The low levels of Li₂He₂H₄¹³⁺ as a piece of the diamond lattice

Nuclei 1–8, of charges 1, 1, 3, 2, 2, 3, 1, 1, are fixed at (0,1,4), (1,2,3), (2,1,2), (2,3,0), (3,0,3), (3,2,1), (4,3,2) and (5,4,1), in units of 0.5/√3. An electron in ℝ³, at distances r₁, …, r₈ from them, has H = −½Δ − 1/r₁ − 1/r₂ − 3/r₃ − 2/r₄ − 2/r₅ − 3/r₆ − 1/r₇ − 1/r₈ in atomic units. Which levels lie below −11.045, and in what order?

Bounds are rounded outwards (lower ones down, upper ones up). Gaps come from the printed bounds.

The point group C₂ makes the sites within {1,8}, {2,7}, {3,6} and {4,5} equivalent. Its 2 symmetry sectors are named here by a function that belongs to each, about the centroid, (s) being the invariant one. The second level of (s) is called 2(s). One s orbital on each of the 8 sites spans 4×(s) and 4×(x), and the 24 p orbitals span 12×(s) and 12×(x).

The table gives the distances Rᵢⱼ and, from their unrounded values, the potential of the other charges Zⱼ and ⟨H⟩ (rounded up) in each nucleus's own 1s orbital.
site | to 1 | to 2 | to 3 | to 4 | to 5 | to 6 | to 7 | to 8 | Σ Zⱼ/Rᵢⱼ | 1s energy
1 | 0 | 0.5 | 0.816 | 1.41 | 0.957 | 1.26 | 1.41 | 1.89 | 12.8 | −9.51
2 | 0.5 | 0 | 0.5 | 0.957 | 0.816 | 0.816 | 0.957 | 1.41 | 18.0 | −10.8
3 | 0.816 | 0.5 | 0 | 0.816 | 0.5 | 0.5 | 0.816 | 1.26 | 17.7 | −20.5
4 | 1.41 | 0.957 | 0.816 | 0 | 1.26 | 0.5 | 0.816 | 0.957 | 15.3 | −14.9

By Birman–Schwinger, the levels below −(4.7)²/2 are as many as the eigenvalues above 4.7 of Σ ZᵢPᵢₙ/n, where Zᵢ is site i's charge and Pᵢₙ projects on its shell n of Sturmians (hydrogen orbitals with exponent 4.7) in the inner product of −½Δ + 11.045. Past shell N, replacing 1/n by 0 can only lower that count, and by 1/(N+1) only raise it. The larger count is finite once 14/(N+1) < 4.7, from N = 2 on. Interval arithmetic gives these numbers of levels in each sector, and of states in all:
N | (s) | (x) | states | time
2 | 1–17 | 0–17 | 1–34 | 30 ms
3 | 1–4 | 1–3 | 2–7 | 50 ms
4 | 2–3 | 2 | 4–5 | 80 ms
6 | 3 | 2 | 5 | 0.4 s
So exactly 5 states, not counting spin, lie below −11.045.

Moving the exponent from 4.7 until a count changes encloses each level E.
level | N=4 (0.4 s) | N=6 (1.1 s) | N=8 (5.6 s) | functions | last gap/(−E)
1(s) | [−23.2, −21.5] | [−22.91, −22.58] | [−22.86, −22.72] | 816 | 0.6%
2(s) | [−13.8, −12.4] | [−13.54, −13.34] | [−13.516, −13.465] | 816 | 0.4%
3(s) | [−12.6, −9.9] | [−12.02, −11.47] | [−11.93, −11.75] | 816 | 2%
1(x) | [−17.8, −15.1] | [−17.29, −16.80] | [−17.21, −17.04] | 816 | 1%
2(x) | [−14.6, −12.9] | [−14.28, −14.02] | [−14.237, −14.160] | 816 | 0.5%
Of 6 pairs of levels in different sectors, these columns order 5, 6 and 6. N = 8 proves 1(s) < 1(x) < 2(x) < 2(s) < 3(s).

The first excitation, to 1(x), costs between 5.51 and 5.82.

With all lengths times 0.5, N = 8 gives 1(s) in [−35.916, −35.858], 1(x) in [−22.379, −22.310], 2(x) in [−19.085, −19.050], 2(s) in [−18.173, −18.146] and 3(s) in [−14.793, −14.725]. So these levels have the same order at both sizes.